Pairing of 22 active electrons in levels of a periodic 3×3×3 tight-binding lattice: quasi-spin bounds

The model keeps four levels at ε = 0, 3, 6, 9 (in model units), with room for Ω = 1, 6, 12, 8 time-reversed pairs. All 22 electrons are paired (seniority 0). With p_j pairs in level j, and S₊ = Σ S_j₊ creating a pair in any state,
H = 6 p₂ + 12 p₃ + 18 p₄ − G S₊S₋, G = 0.15.
Bound the lowest energy E in this sector.

Bounds are rounded outwards (lower ones down, upper ones up), and the terms that go into them to the safe side. Gaps come from the printed numbers, unless stated otherwise.

The levels are quasi-spins 1/2, 3, 6, 4, with S_j₊S_j₋ = p_j(Ω_j − p_j + 1). The Fermi sea p = (1, 6, 4, 0) gives E ≤ 84 − 0.15·(1·1 + 6·1 + 4·9) = 77.55. The total quasi-spin is ≤ 27/2, so its Casimir gives S₊S₋ ≤ 11·17 = 187 and E ≥ 84 − 0.15·187 = 55.95. The state φ that attains 187 fills each level to 11/27, and has energy (11/27)·324 − 28.05 ≤ 103.950.

Schur complement. The state φ draws 11 of 27 places without replacement, so its energy variance is (11·16/26)·[4536/27 − (324/27)²] ≤ 162.4616. Orthogonal to φ the quasi-spin is ≤ 25/2, so S₊S₋ ≤ 10·16 and H ≥ 84 − 0.15·160 = 60. The lower root of (103.95 − E)(60 − E) = 162.4616 gives E ≥ 56.571.

Cauchy–Schwarz. Here the hole ordering S₊S₋ = S₋S₊ − 5 does better. With weights w = 0.013, 0.164, 0.571, 0.252 of sum 1, S₋S₊ ≤ Σ S_j₋S_j₊/w_j, so H ≥ Σ f_j(p_j) + 0.75 with convex f_j:
f₁ = −(0.15/0.013)(p + 1)(1 − p), increments 11.538
f₂ = 6 p − (0.15/0.164)(p + 1)(6 − p), increments 2.341, 4.171, 6.000, 7.829, 9.659, 11.488
f₃ = 12 p − (0.15/0.571)(p + 1)(12 − p), increments 9.373, 9.898, 10.424, 10.949, …, 15.152
f₄ = 18 p − (0.15/0.252)(p + 1)(8 − p), increments 14.429, 15.619, 16.810, 18.000, 19.190, 20.381, 21.571, 22.762
The 11 smallest increments end at 11.488 (next: 11.538) and give p = (0, 6, 5, 0), so E ≥ −11.5385 + 36 + 48.9667 − 4.762 + 0.75 ≥ 69.416.

Two-level pieces. Write H as a sum of three pieces, each with one step of the spectrum and a share of G, so that E is at least the sum of their minima. With q pairs above level k, a piece is tridiagonal in q, for two quasi-spins that Perron–Frobenius makes maximal.
k | piece | quasi-spins | q | lowest ≥
1 | 6 q − 0.0015 S₊S₋ | 1/2, 13 | 10 to 11 | 59.7434
2 | 6 q − 0.111 S₊S₋ | 7/2, 10 | 4 to 11 | 14.0546
3 | 6 q − 0.0375 S₊S₋ | 19/2, 4 | 0 to 8 | −3.9084
Piece 1 has diagonal (59.7435, 65.736) and off-diagonal −0.0015·(√176). Shifted by −59.7434, its pivots are 0.000100, 2.0 > 0.
Piece 2 has diagonal (15.675, 19.788, 24.345, 29.346, 34.791, 40.68, 47.013, 53.79) and off-diagonal −0.111·(√560, √1080, √1470, √1664, √1620, √1320, √770). Shifted by −14.0546, its pivots are 1.62, 1.48, 1.27, 1.04, 1.05, 7.58, 30.8, 39 > 0.
Summing all three, E ≥ 69.889.

Barta. No off-diagonal element of H is positive, so E is at least the least local energy Hψ/ψ of any ψ > 0. With the amplitude Π x_j^p_j on each placement of the 11 pairs, Hψ/ψ = Σ 2ε_j p_j − G[11 + (Σ p_j/x_j)(Σ (Ω_j − p_j) x_j)]. For x = 1, 0.993, 0.247, 0.123, the five lowest of the 110 fillings p and the highest are
(1, 6, 4, 0): 84 − 0.15·(11 + 23.2367·2.96) ≥ 72.032
(0, 0, 3, 8): 180 − 0.15·(11 + 77.1864·9.181) ≥ 72.052
(1, 0, 10, 0): 120 − 0.15·(11 + 41.4859·7.436) ≥ 72.076
(1, 0, 2, 8): 168 − 0.15·(11 + 74.1379·8.428) ≥ 72.624
(1, 0, 9, 1): 126 − 0.15·(11 + 45.5674·7.56) ≥ 72.676
(0, 5, 0, 6): 138 − 0.15·(11 + 53.8158·5.203) ≥ 94.349
So E ≥ 72.032.

The projected BCS state (S₁₊ + 0.5 S₂₊ + 0.094 S₃₊ + 0.025 S₄₊)¹¹|0⟩/11! has a squared norm of about 1.35×10⁻⁹, the t¹¹ coefficient of (1 + t) (1 + 0.25 t)⁶ (1 + 0.008836 t)¹² (1 + 0.000625 t)⁸. It has ⟨p⟩ ≈ 0.986, 5.67, 4.08, 0.258 and, from unrounded values, Σ 2ε_j⟨p_j⟩ ≤ 87.6773 and ⟨S₊S₋⟩ ≥ 86.65013, so E ≤ 87.6773 − 0.15·86.65013 ≤ 74.6798. Barta's least and greatest local energies Hψ/ψ for a converged ψ > 0 (110 components, 20 ms) give 74.6425 ≤ E ≤ 74.6426, with ⟨p⟩ ≈ 0.986, 5.67, 4.08, 0.259. That upper bound is a gain of 2.9074 on the sea, of which this projected state misses 1.3%.

The column G = 0.15 gives the gap from each lower bound above to 74.6426, as a share of that gain. The other two use their own gains, and retuned, unrounded bounds.
method | G = 0.0375 | G = 0.15 | G = 0.6 | time
Casimir | 3616% | 643% | 79% | <1 ms
Schur | 5146% | 622% | 55% | <1 ms
Cauchy–Schwarz | 917% | 180% | 42% | 80 ms
two-level pieces | 827% | 164% | 11% | 40 ms
Barta | 297% | 90% | 6.6% | 40 ms